Testing 13 moments of two boson modes

The a are boson annihilation operators. Does any state have these means?
  (a) ⟨a₁²⟩ = −0.1, ⟨a₂⁴⟩ = 0.1, ⟨a₁a₂⟩ = −0.2, ⟨a₁a₂³⟩ = 0.1, ⟨a₁†a₁⟩ = 0.85, ⟨a₂†a₁⟩ = −0.15, ⟨a₂†a₂⟩ = 0.45, ⟨a₂†³a₁⟩ = 0.4, ⟨a₂†²a₂²⟩ = 0.2, ⟨a₂†a₁a₂²⟩ = −0.2, ⟨a₂†a₁²a₂⟩ = 0.3, ⟨a₂†²a₁a₂⟩ = −0.3, ⟨a₁†a₂†a₁a₂⟩ = 0
  (b) ⟨a₁²⟩ = 0, ⟨a₂⁴⟩ = 0.2, ⟨a₁a₂⟩ = 0.3, ⟨a₁a₂³⟩ = 0.1, ⟨a₁†a₁⟩ = 1.5, ⟨a₂†a₁⟩ = −0.4, ⟨a₂†a₂⟩ = 0.1, ⟨a₂†³a₁⟩ = −0.7, ⟨a₂†²a₂²⟩ = 0.4, ⟨a₂†a₁a₂²⟩ = 0.2, ⟨a₂†a₁²a₂⟩ = 0.1, ⟨a₂†²a₁a₂⟩ = 0.1, ⟨a₁†a₂†a₁a₂⟩ = 0.2
  (c) ⟨a₁²⟩ = −0.9, ⟨a₂⁴⟩ = −0.5, ⟨a₁a₂⟩ = 0, ⟨a₁a₂³⟩ = 0.7, ⟨a₁†a₁⟩ = 1, ⟨a₂†a₁⟩ = −0.5, ⟨a₂†a₂⟩ = 0.9, ⟨a₂†³a₁⟩ = 0.6, ⟨a₂†²a₂²⟩ = 0.9, ⟨a₂†a₁a₂²⟩ = 1.2, ⟨a₂†a₁²a₂⟩ = −0.8, ⟨a₂†²a₁a₂⟩ = −0.3, ⟨a₁†a₂†a₁a₂⟩ = 0.8
  (d) ⟨a₁²⟩ = −0.5, ⟨a₂⁴⟩ = 0.2, ⟨a₁a₂⟩ = −0.3, ⟨a₁a₂³⟩ = 0.5, ⟨a₁†a₁⟩ = 1.65, ⟨a₂†a₁⟩ = 0.1, ⟨a₂†a₂⟩ = 0, ⟨a₂†³a₁⟩ = −0.2, ⟨a₂†²a₂²⟩ = 0.1, ⟨a₂†a₁a₂²⟩ = −0.4, ⟨a₂†a₁²a₂⟩ = 0.1, ⟨a₂†²a₁a₂⟩ = −0.4, ⟨a₁†a₂†a₁a₂⟩ = 0.1

(a) For A = x₁·a₁†a₂† + x₂·a₂†a₁ + x₃·a₂†² + x₄·a₂² with real x, every state has ⟨A†A⟩ = xᵀMx ≥ 0. Here Mᵢⱼ is the real part of ⟨Oᵢ†Oⱼ⟩, for the operators O in A. The given means are real, so the adjoint of each operator has the same mean:
  M₁₁ = 1 + ⟨a₁†a₁⟩ + ⟨a₂†a₂⟩ + ⟨a₁†a₂†a₁a₂⟩; M₁₂ = ⟨a₁²⟩ + ⟨a₂†a₁²a₂⟩; M₁₃ = 2⟨a₂†a₁⟩ + ⟨a₂†²a₁a₂⟩; M₁₄ = ⟨a₁a₂³⟩
  M₂₂ = ⟨a₁†a₁⟩ + ⟨a₁†a₂†a₁a₂⟩; M₂₃ = 2⟨a₁a₂⟩ + ⟨a₂†a₁a₂²⟩; M₂₄ = ⟨a₂†³a₁⟩
  M₃₃ = 2 + 4⟨a₂†a₂⟩ + ⟨a₂†²a₂²⟩; M₃₄ = ⟨a₂⁴⟩
  M₄₄ = ⟨a₂†²a₂²⟩
With the given numbers, M = [[2.3, 0.2, −0.6, 0.1], [0.2, 0.85, −0.6, 0.4], [−0.6, −0.6, 4, 0.1], [0.1, 0.4, 0.1, 0.2]]. No principal 2 × 2 minor is negative. Completing squares,
  20xᵀMx = (x₁ + 4x₂ + x₃ + 2x₄)² + (x₂ − 16x₃)² + (1/45)(45x₁ − 13x₃)² − (8134/45)x₃².

The squared forms are independent, so a negative coefficient makes xᵀMx negative for some x, and no state has these means. For example, A = 3a₂†a₁ − 6a₂² + a₂†² demands 2 + 12⟨a₁a₂⟩ + 9⟨a₁†a₁⟩ + 4⟨a₂†a₂⟩ + 6⟨a₂†a₁a₂²⟩ − 36⟨a₂†³a₁⟩ + 9⟨a₁†a₂†a₁a₂⟩ − 12⟨a₂⁴⟩ + 37⟨a₂†²a₂²⟩ ≥ 0, but 2 + 12·(−0.2) + 9·0.85 + 4·0.45 + 6·(−0.2) − 36·0.4 − 12·0.1 + 37·0.2 = −0.35.

(b) With the given numbers, M = [[2.8, 0.1, −0.7, 0.1], [0.1, 1.7, 0.8, −0.7], [−0.7, 0.8, 2.8, 0.2], [0.1, −0.7, 0.2, 0.4]]. Completing squares,
  10xᵀMx = (1/4)(x₁ − 7x₂ + 2x₃ + 4x₄)² + (1/76)(11x₁ + 19x₂ + 46x₃)² + (1/9443)(497x₁ − 269x₃)² − (4227/497)x₃².

No state has these means: A = −3a₂†a₁ + a₁†a₂† − 6a₂² + a₂†² demands 3 − 12⟨a₁a₂⟩ + 4⟨a₂†a₁⟩ − 6⟨a₁²⟩ + 10⟨a₁†a₁⟩ + 5⟨a₂†a₂⟩ − 12⟨a₁a₂³⟩ − 6⟨a₂†a₁a₂²⟩ + 2⟨a₂†²a₁a₂⟩ + 36⟨a₂†³a₁⟩ − 6⟨a₂†a₁²a₂⟩ + 10⟨a₁†a₂†a₁a₂⟩ − 12⟨a₂⁴⟩ + 37⟨a₂†²a₂²⟩ ≥ 0, but 3 − 12·0.3 + 4·(−0.4) + 10·1.5 + 5·0.1 − 12·0.1 − 6·0.2 + 2·0.1 + 36·(−0.7) − 6·0.1 + 10·0.2 − 12·0.2 + 37·0.4 = −0.3.

(c) With the given numbers, M = [[3.7, −1.7, −1.3, 0.7], [−1.7, 1.8, 1.2, 0.6], [−1.3, 1.2, 6.5, −0.5], [0.7, 0.6, −0.5, 0.9]]. Completing squares,
  10xᵀMx = (1/9)(7x₁ + 6x₂ − 5x₃ + 9x₄)² + (1/126)(−65x₁ + 42x₂ + 46x₃)² + (1/20034)(307x₁ + 954x₃)² − (9560/1431)x₁².

No state has these means: A = 3a₂†a₁ + 2a₁†a₂† − 3a₂² demands 4 + 12⟨a₁²⟩ + 13⟨a₁†a₁⟩ + 4⟨a₂†a₂⟩ − 12⟨a₁a₂³⟩ − 18⟨a₂†³a₁⟩ + 12⟨a₂†a₁²a₂⟩ + 13⟨a₁†a₂†a₁a₂⟩ + 9⟨a₂†²a₂²⟩ ≥ 0, but 4 + 12·(−0.9) + 13 + 4·0.9 − 12·0.7 − 18·0.6 + 12·(−0.8) + 13·0.8 + 9·0.9 = −0.5.

(d) With the given numbers, M = [[2.75, −0.4, −0.2, 0.5], [−0.4, 1.75, −1, −0.2], [−0.2, −1, 2.1, 0.2], [0.5, −0.2, 0.2, 0.1]]. Completing squares,
  20xᵀMx = 2(5x₁ − 2x₂ + 2x₃ + x₄)² + (1/5)(5x₁ + 12x₂ − 24x₃)² − (1/5)(3x₂ − 76x₃)² + 1074x₃².

No state has these means: A = a₁†a₂† − 5a₂² + a₂†² demands 3 + 4⟨a₂†a₁⟩ + ⟨a₁†a₁⟩ + 5⟨a₂†a₂⟩ − 10⟨a₁a₂³⟩ + 2⟨a₂†²a₁a₂⟩ + ⟨a₁†a₂†a₁a₂⟩ − 10⟨a₂⁴⟩ + 26⟨a₂†²a₂²⟩ ≥ 0, but 3 + 4·0.1 + 1.65 − 10·0.5 + 2·(−0.4) + 0.1 − 10·0.2 + 26·0.1 = −0.05.